Thermal magnetization of the spin-½ Ising antiferromagnet in a tilted field on the two-leg ladder at T = 3

The infinite two-leg ladder has sites A and B in each cell (x). The bonds are A–A(1), A–B, B–B(1) and their translates, where a bare letter means cell 0. Each site has Pauli matrices X, Y, Z, and H is the sum of ZᵢZⱼ over bonds and −Xᵢ − Zᵢ over sites. Bound ⟨Z₁⟩, where spin 1 is on A, in any equilibrium state at temperature T = 3 that has all of H's symmetries.

Bounds are rounded outwards (lower ones down, upper ones up), unless marked "about". Gaps come from the printed numbers.

In equilibrium no local operator a can lower the free energy, which gives the energy–entropy balance ⟨a†[H,a]⟩/T ≥ ⟨a†a⟩ ln(⟨a†a⟩/⟨aa†⟩). The right side is convex, and so at least its tangent (1 + t)⟨a†a⟩ − c⟨aa†⟩ whenever c ≥ eᵗ.

Number the nearby sites 2 = A(1), 3 = A(−1), 4 = B, 5 = A(2), 6 = B(1). Then [H, X₁] = 2iY₁Z₂ + 2iY₁Z₃ + 2iY₁Z₄ − 2iY₁ and [H, Z₁] = 2iY₁, and so on. Symmetry, with complex conjugation, reduces the averages needed below to m₁ = ⟨Z₁⟩, m₂ = ⟨Z₁Z₂⟩, m₃ = ⟨X₁⟩, m₄ = ⟨X₁Z₂⟩, m₅ = ⟨Z₁Z₄⟩, m₆ = ⟨Z₁Z₂Z₃⟩, m₇ = ⟨Z₁Z₂Z₄⟩, m₈ = ⟨Z₂Z₃⟩, m₉ = ⟨Z₂Z₄⟩ and m₁₀ = ⟨X₁Z₄⟩. Each inequality is scaled to whole numbers.

For a lower bound:
a = X₁X₂ + iX₁Y₂ + iY₁X₂ − Y₁Y₂ has ⟨a†a⟩ = 4 − 8m₁ + 4m₂, ⟨aa†⟩ = 4 + 8m₁ + 4m₂ and ⟨a†[H,a]⟩ = −16 + 64m₁ − 32m₂ + 8m₃ − 8m₄ − 16m₅ + 16m₆ + 16m₇ − 16m₈ − 16m₉, and with t = 1/4, c = 9/7 gives −109 + 874m₁ − 221m₂ + 56m₃ − 56m₄ − 112m₅ + 112m₆ + 112m₇ − 112m₈ − 112m₉ ≥ 0.
a = X₂ + iY₂ − Z₂ has ⟨a†a⟩ = 3 − 2m₁ − 2m₃, ⟨aa†⟩ = 3 + 2m₁ + 2m₃ and ⟨a†[H,a]⟩ = −8 + 18m₁ − 8m₂ + 6m₃ − 4m₄ − 4m₅ − 2m₁₀, and with t = −1/4, c = 11/14 gives −215 + 762m₁ − 224m₂ + 426m₃ − 112m₄ − 112m₅ − 56m₁₀ ≥ 0.
a = X₂ + iY₂ + Z₂ has ⟨a†a⟩ = 3 − 2m₁ + 2m₃, ⟨aa†⟩ = 3 + 2m₁ − 2m₃ and ⟨a†[H,a]⟩ = 14m₁ − 8m₂ + 2m₃ + 4m₄ − 4m₅ + 2m₁₀, and with t = 1/2, c = 5/3 gives 3 + 66m₁ − 16m₂ − 34m₃ + 8m₄ − 8m₅ + 4m₁₀ ≥ 0.
a = X₂ + iY₂ + Z₁X₂ + iZ₁Y₂ has ⟨a†a⟩ = 4 − 4m₂, ⟨aa†⟩ = 4 + 8m₁ + 4m₂ and ⟨a†[H,a]⟩ = 16m₁ − 8m₂ + 8m₃ − 8m₅ − 8m₆ − 8m₇ + 8m₈ + 8m₉, and with t = 1/2, c = 5/3 gives 1 + 28m₁ + 15m₂ + 4m₃ − 4m₅ − 4m₆ − 4m₇ + 4m₈ + 4m₉ ≥ 0.
The positive operator (1 + Z₄)(1 + Z₁) gives 1 + 2m₁ + m₅ ≥ 0.
Added with weights 3, 1, 25, 84, 965, these make 582 + 9316m₁ − 27m₂ + 80m₃ − 80m₄ − 19m₅ + 44m₁₀ ≥ 0. As no m exceeds 1 in size, m₁ ≥ −208/2329, about −0.089.

For an upper bound:
a = X₂ − iY₂ has ⟨a†a⟩ = 2 + 2m₁, ⟨aa†⟩ = 2 − 2m₁ and ⟨a†[H,a]⟩ = 4 − 8m₁ − 8m₂ + 2m₃ − 4m₅, and with t = 1, c = 11/4 gives 17 − 73m₁ − 16m₂ + 4m₃ − 8m₅ ≥ 0.
The positive operator (1 − Z₃)(1 − Z₁) gives 1 − 2m₁ + m₂ ≥ 0.
The positive operator (1 − Z₄)(1 − Z₁) gives 1 − 2m₁ + m₅ ≥ 0.
Added with weights 1, 15, 8, these make 40 − 119m₁ − m₂ + 4m₃ ≥ 0. As no m exceeds 1 in size, m₁ ≤ 45/119, about 0.378.

Imposing this for every a on k connected sites, at 12 equally spaced t up to ±1.375, with stationarity and positive density matrices on k + 1 sites, is a semidefinite program. Gaps are relative to a 14-site cluster's uncertified 0.13.
k | shapes of k sites | unknown averages | m₁ ≥ | m₁ ≤ | gap | time
1 | 1 | 10 | −0.128 | 0.319 | 344% | 0.3 s
2 | 2 | 42 | 0.046 | 0.211 | 127% | 0.3 s
3 | 2 | 238 | 0.076 | 0.193 | 90% | 7 s

At k = 3, the range is [−0.969, 0.798] without the balance inequalities, [0.035, 0.268] with only the negative t, [0.062, 0.199] with only the positive t, and [0.076, 0.199] with four t up to ±1.125. Leaving out stationarity gives [0.062, 0.210]. At other temperatures, with the t spaced to suit, it is [0.058, 0.073] at T = 12, [0.081, 0.127] at T = 6, [0.045, 0.239] at T = 3/2 and [0.036, 0.235] at T = 3/4.